Handy–Bessis bounds for the potential x⁴ + 0.5x³ on x > 0

A particle is held in x > 0 by a hard wall, where ψ = 0. It has H = ½p² + V, with V = x⁴ + 0.5x³ and ħ = m = 1. Bound the lowest level, E₀.

Bounds, including derived ones, are rounded outwards (lower ones down, upper ones up). Widths come from the printed numbers.

The lowest state has no node, so μₜ = ∫xᵗψ dx are the moments of a positive measure. For a test function h, (H − E)h = R with
  R = −0.5h″ + (x⁴ + 0.5x³ − E)h.
At E = E₀, ∫Rψ dx = −σh(0), where σ = 0.5|ψ′| at x = 0. Taking h = xᵗ gives
  μₜ₊₄ + 0.5μₜ₊₃ − Eμₜ − 0.5t(t − 1)μₜ₋₂ + σδₜ₀ = 0
With μ₀ = 1, in terms of E, μ₁, μ₂, μ₃ and μ₄,
  σ = E − 0.5μ₃ − μ₄
  μ₅ = Eμ₁ − 0.5μ₄
  μ₆ = 1 − 0.5Eμ₁ + Eμ₂ + 0.25μ₄
  μ₇ = −0.5 + 3μ₁ + 0.25Eμ₁ − 0.5Eμ₂ + Eμ₃ − 0.125μ₄

Their Hankel matrix must be positive, also when weighted by x. For instance,
  μ₃μ₅ − μ₄² = Eμ₁μ₃ − 0.5μ₃μ₄ − μ₄² ≥ 0
  μ₄μ₆ − μ₅² = μ₄ − E²μ₁² + 0.5Eμ₁μ₄ + Eμ₂μ₄ ≥ 0
Where that fails, some h has R > 0 and is not negative at a wall, which the integral above forbids at E₀. At E = 2,
  h = x⁴ − 10x² + 12.7x + 0.1
  h″ = 12x² − 20
  R = x⁸ + 0.5x⁷ − 10x⁶ + 7.7x⁵ + 4.45x⁴ + 0.05x³ + 14x² − 25.4x + 9.8
R is positive for x > 0, with minimum 0.18 at x ≈ 0.687. As h > 0 too, the local energy E + R/h exceeds E, and E₀ > 2 (Barta).
At E = 3,
  h = x⁶ − 17x⁴ + 35x³ − 10.5x² − 13.8x + 0.05
  h″ = 30x⁴ − 204x² + 210x − 21
  R = x¹⁰ + 0.5x⁹ − 17x⁸ + 26.5x⁷ + 4x⁶ − 19.05x⁵ + 29.15x⁴ − 104.975x³ + 133.5x² − 63.6x + 10.35
R is positive for x > 0, with minimum 0.13 at x ≈ 0.427. Here h(0) = 0.05, and h changes sign at x ≈ 0.00361 and 1.63. Kept only where h < 0, so that hR < 0, the test function is a trial state of energy below E, so E₀ < 3.
The table has the best bounds found as more moments are used, each with an exactly checked h. Diagonalization guides the search for E. The interval's width is relative to the first excitation energy, E₁ − E₀ ≈ 5.41.

moments up to | matrix size | E₀ | width | seconds
x⁴ | 3 | ≥ −0.1 | — | 0.02
x⁶ | 4 | ≥ −0.1 | — | 0.02
x⁸ | 5 | ≥ 2.25 | — | 0.03
x¹⁰ | 6 | [2.41, 2.91] | 0.092 | 0.04
x¹² | 7 | [2.695, 2.80] | 0.019 | 0.05
x¹⁴ | 8 | [2.716, 2.735] | 0.0035 | 0.07
x¹⁶ | 9 | [2.7269, 2.7302] | 6.1×10⁻⁴ | 0.08
x²⁰ | 11 | [2.72821, 2.728308] | 1.8×10⁻⁵ | 0.1
x²⁴ | 13 | [2.7282609, 2.7282643] | 6.3×10⁻⁷ | 0.2
x²⁸ | 15 | [2.72826319, 2.72826331] | 2.2×10⁻⁸ | 0.2

With moments up to x¹⁰: without the matrix weighted by x, only E₀ ≥ 0.5 is found. Any positive factor may multiply both the measure and the test function, which changes the recursion. With moments up to x¹⁰, and factors scaled to the diagonalized state's size:

factor | E₀ | width
exp(−x) | [2.52, 2.88] | 0.067
exp(−2x) | [2.64, 3.15] | 0.094
exp(−5x) | [2.44, 3.01] | 0.11
exp(−0.5x²) | [2.66, 2.80] | 0.026
exp(−x²) | [2.718, 2.79] | 0.013
exp(−3x²) | [−15.0, 3.4] | 3.4

With the factor exp(−x²),
  R = −0.5h″ + 2xh′ + (x⁴ + 0.5x³ − 2x² + 1 − E)h
  μₜ₊₄ + 0.5μₜ₊₃ − 2μₜ₊₂ + [(2t + 1) − E]μₜ − 0.5t(t − 1)μₜ₋₂ + σδₜ₀ = 0
At E = 2.715,
  h = x⁶ − 3.3x⁵ + 2x⁴ − 0.04x³ − 0.05x² + 7.3x + 0.001
  h′ = 6x⁵ − 16.5x⁴ + 8x³ − 0.12x² − 0.1x + 7.3
  h″ = 30x⁴ − 66x³ + 24x² − 0.24x − 0.1
  R = x¹⁰ − 2.8x⁹ − 1.65x⁸ + 7.56x⁷ + 6.215x⁶ − 19.9855x⁵ + 1.321x⁴ + 18.2291x³ − 12.11625x² + 2.2005x + 0.048285
R is positive for x > 0, with minimum 0.0013 at x ≈ 0.506. Also h > 0, so E₀ > 2.715.
At E = 2.8,
  h = x⁴ − 0.8x³ − 0.06x² − 3.6x + 0.002
  h′ = 4x³ − 2.4x² − 0.12x − 3.6
  h″ = 12x² − 4.8x − 0.12
  R = x⁸ − 0.3x⁷ − 2.46x⁶ − 2.03x⁵ + 4.522x⁴ + 3.841x³ − 6.136x² + 1.68x + 0.0564
R is positive for x > 0, with minimum 0.0068 at x ≈ 0.592. Here h(0) = 0.002, and h changes sign at x ≈ 5.56×10⁻⁴ and 1.87, so E₀ < 2.8.

moments up to | E₀ with this factor | width | seconds
x⁴ | ≥ 0.3 | — | 0.02
x⁶ | ≥ 0.9 | — | 0.1
x⁸ | [2.38, 2.79] | 0.076 | 0.04
x¹⁰ | [2.718, 2.79] | 0.013 | 0.04
x¹² | [2.723, 2.7310] | 0.0015 | 0.05
x¹⁴ | [2.7277, 2.72868] | 1.8×10⁻⁴ | 0.07
x¹⁶ | [2.728224, 2.72836] | 2.5×10⁻⁵ | 0.08
x²⁰ | [2.72826296, 2.7282654] | 4.5×10⁻⁷ | 0.2
x²⁴ | [2.72826327, 2.72826332] | 9.2×10⁻⁹ | 0.2

Together, these bounds put E₀ in [2.72826327, 2.72826331]. E₀ is concave in the coefficient of x⁴ in V, with slope ⟨x⁴⟩. The same method gives E₀ ≥ 2.5907329 at 0.8 and E₀ ≥ 2.8522807 at 1.2. The chords to E₀ ≤ 2.72826331 at 1 put ⟨x⁴⟩ in [0.620, 0.688], and diagonalization gives 0.651.

Let E* be the lowest level for V = x⁴ + 0.25x³. With test functions exp(−x²) h,
  R = −0.5h″ + 2xh′ + (x⁴ + 0.25x³ − 2x² + 1 − E)h
  μₜ₊₄ + 0.25μₜ₊₃ − 2μₜ₊₂ + [(2t + 1) − E]μₜ − 0.5t(t − 1)μₜ₋₂ + σδₜ₀ = 0
  σ = −1 + E + 2μ₂ − 0.25μ₃ − μ₄
  μ₅ = −3μ₁ + Eμ₁ + 2μ₃ − 0.25μ₄
  μ₆ = (16 + 12μ₁ − 4Eμ₁ − 80μ₂ + 16Eμ₂ − 8μ₃ + 33μ₄)/16
At E = 2.55,
  h = x⁶ − 3.6x⁵ + 2.3x⁴ + 0.5x³ − 0.17x² + 8.33x + 0.0003
  h′ = 6x⁵ − 18x⁴ + 9.2x³ + 1.5x² − 0.34x + 8.33
  h″ = 30x⁴ − 72x³ + 27.6x² + 3x − 0.34
  R = x¹⁰ − 3.35x⁹ − 0.6x⁸ + 8.275x⁷ + 5.805x⁶ − 23.1325x⁵ + 2.2578x⁴ + 21.565075x³ − 14.2171x² + 2.2485x + 0.169535
R is positive for x > 0, with minimum 6.7×10⁻⁴ at x ≈ 0.508. Also h > 0, so E* > 2.55.
At E = 2.66,
  h = x⁴ − x³ − 0.1x² − 3.6x + 0.01
  h′ = 4x³ − 3x² − 0.2x − 3.6
  h″ = 12x² − 6x − 0.2
  R = x⁸ − 0.75x⁷ − 2.35x⁶ − 1.625x⁵ + 5.65x⁴ + 2.8625x³ − 6.254x² + 1.776x + 0.0834
R is positive for x > 0, with minimum 0.0075 at x ≈ 0.588. Here h(0) = 0.01, and h changes sign at x ≈ 0.00278 and 1.97, so E* < 2.66.
Moments up to x²⁴ put E* in [2.56742700, 2.56742704], and E* − E₀ in [−0.16083631, −0.16083623].